Forces and potentials from energy bounds for ¹A′ and ³A′ in CHeH⁷⁺ (isosceles triangle with apex angle 120°, R = 0.8 bohr)

Two electrons move in the continuum around fixed nuclei: C and H are each a distance R from He, at an angle of 120°, where R = 0.8. In atomic units Ĥ = h₁ + h₂ + 1/r₁₂, with h = −∇²/2 − 6/r_C − 2/r_He − 1/r_H. Energies omit the nuclear repulsion, 2/0.8 + 12/0.8 + 6/1.3856 ≈ 21.830. The point group is Cs, with C at (0.32, 0, 0), He at (−0.46, −0.19, 0) and H at (−1.01, 0.38, 0). In each of the sectors ¹A′ (totally symmetric) and ³A′, the levels are E₀ ≤ E₁ ≤ …, with each multiplet counted once. What does an enclosure of E₀ prove about the exact state?

Bounds are rounded outwards (lower ones and ρ down, upper ones up), and the factor 2λ + 2c − s is rounded up. Relative widths come from the printed numbers.

Certified lower bounds on the levels of h include −21.251 (1a′), −9.760 (2a′), −7.372 (3a′) and −6.580 (4a′). Their sums bound the levels of Ĥ, as the repulsion is positive. Bazley's projection, 1/r₁₂ ≥ (Q r₁₂ Q)⁻¹ with Q spanned by the pairs of 29 orbitals, restores part of it:

sector | some low configurations without repulsion | Bazley's E₀ ≥ | Bazley's E₁ ≥
¹A′ | (1a′)² −42.502, 1a′ 2a′ −31.011, 1a′ 3a′ −28.623 | −39.184 | −29.558
³A′ | 1a′ 2a′ −31.011, 1a′ 3a′ −28.623, 1a′ 4a′ −27.831 | −29.735 | −27.289

A normalized ψ of K correlated Gaussians has λ = ⟨Ĥ⟩ and r = (Ĥ − λ)ψ. Even with half its kinetic energy, h is certified to stay above −42. So with T the electrons' kinetic energy and any s > 0, Ĥ + c ≥ (T + s)/2 for c = 84 + s/2. Given ρ ≤ E₁ and μ ≥ ⟨r|(Ĥ + c)⁻¹|r⟩, the weighted Temple inequality bounds λ − E₀ by ε = μ(ρ + c)/(ρ − λ). Where Bazley's bound on E₀ is closer, ε is the distance to that. The part χ of ψ orthogonal to the exact state lies above ρ and has ⟨χ|Ĥ − E₀|χ⟩ ≤ ε, so ‖χ‖² ≤ b = ε/(ρ − λ) and ⟨χ|T|χ⟩ ≤ τ = 2ε + (2λ + 2c − s)b. By hydrogen's inequality ⟨χ|1/r|χ⟩ ≤ ‖χ‖‖∇χ‖, its 1/r₁₂ is at most √(bτ), and its Σ1/r over both electrons twice that. For an operator A ≥ 0, √⟨A⟩ obeys the triangle inequality, so the exact mean lies between the two values (√⟨ψ|A|ψ⟩ ± √⟨χ|A|χ⟩)², once the larger is divided by 1 − b. Each step is rounded outwards, with μ covering the rounding of λ, and each ± has one more unit in its last digit for the rounding of the root before it.

¹A′ has ρ = −29.558, s = 20 and c = 94. Some smaller bases give:

K | λ | μ | ε | b | τ | √(T in ψ) ± √τ | exact T
16 | −38.9168 | 0.0108 | 0.0744 | 0.00795 | 0.866 | 5.675 ± 0.932 | [22, 45]
32 | −38.92091 | 0.00105 | 0.00723 | 0.000773 | 0.0842 | 5.675 ± 0.292 | [28.9, 35.7]
64 | −38.921288 | 8.21×10⁻⁵ | 0.000566 | 6.05×10⁻⁵ | 0.00659 | 5.6745 ± 0.0813 | [31.2, 33.2]

At K = 128 (8.3 s), λ = −38.9213172 and μ = 7.70×10⁻⁶. Rounding up, ε = 0.0000530, b = 0.0000530/9.3633172 = 5.67×10⁻⁶, τ = 2·0.0000530 + 90.16·5.67×10⁻⁶ = 0.000618 and √(bτ) = 5.92×10⁻⁵.

A | mean in ψ | its root ± √(bound in χ) | exact mean | relative width
T | 32.20005 | 5.6745 ± 0.0250 | [31.91, 32.49] | 1.8%
1/r₁₂ | 3.418272 | 1.84886 ± 0.00771 | [3.389, 3.447] | 1.7%
Σ1/r_C | 11.32190 | 3.3648 ± 0.0110 | [11.24, 11.40] | 1.4%
Σ1/r_He | 2.57290 | 1.6040 ± 0.0110 | [2.537, 2.609] | 2.8%
Σ1/r_H | 1.46246 | 1.2093 ± 0.0110 | [1.435, 1.490] | 3.8%

³A′ has ρ = −27.289, s = 20 and c = 94. Some smaller bases give:

K | λ | μ | ε | b | τ | √(T in ψ) ± √τ | exact T
32 | −29.715 | 0.00911 | 0.020 | 0.00825 | 0.936 | 4.830 ± 0.969 | [14, 34]
64 | −29.7195 | 0.000982 | 0.0155 | 0.00638 | 0.724 | 4.830 ± 0.852 | [15, 33]
128 | −29.71990 | 0.000121 | 0.00333 | 0.00137 | 0.156 | 4.830 ± 0.396 | [19.6, 27.4]

At K = 256 (29 s), λ = −29.719947 and μ = 1.78×10⁻⁵. Rounding up, ε = 0.000489, b = 0.000489/2.430947 = 0.000202, τ = 2·0.000489 + 108.57·0.000202 = 0.0230 and √(bτ) = 0.00216.

A | mean in ψ | its root ± √(bound in χ) | exact mean | relative width
T | 23.3262 | 4.830 ± 0.153 | [21.8, 24.9] | 13%
1/r₁₂ | 1.24943 | 1.1178 ± 0.0466 | [1.14, 1.36] | 18%
Σ1/r_C | 7.43061 | 2.7259 ± 0.0659 | [7.07, 7.80] | 9.8%
Σ1/r_He | 3.87272 | 1.9679 ± 0.0659 | [3.61, 4.14] | 14%
Σ1/r_H | 1.96651 | 1.4023 ± 0.0659 | [1.78, 2.16] | 19%

The total energy E is E₀ ∈ [λ − ε, λ] plus the centres' own [21.8301, 21.8302]. The virial theorem gives the force on a uniform stretch, −R dE/dR = E + ⟨T⟩:

state | E | E + ⟨T⟩ | dE/dR | the frame tends to
¹A′ | [−17.0913, −17.0911] | [14.8187, 15.3989] | [−19.25, −18.52] | expand
³A′ | [−7.8904, −7.8897] | [13.9096, 17.0103] | [−21.3, −17.3] | expand

The exact means are ordered as follows.
T: ³A′ < ¹A′
1/r₁₂: ³A′ < ¹A′
Σ1/r_C: ³A′ < ¹A′
Σ1/r_He: ¹A′ < ³A′
Σ1/r_H: ¹A′ < ³A′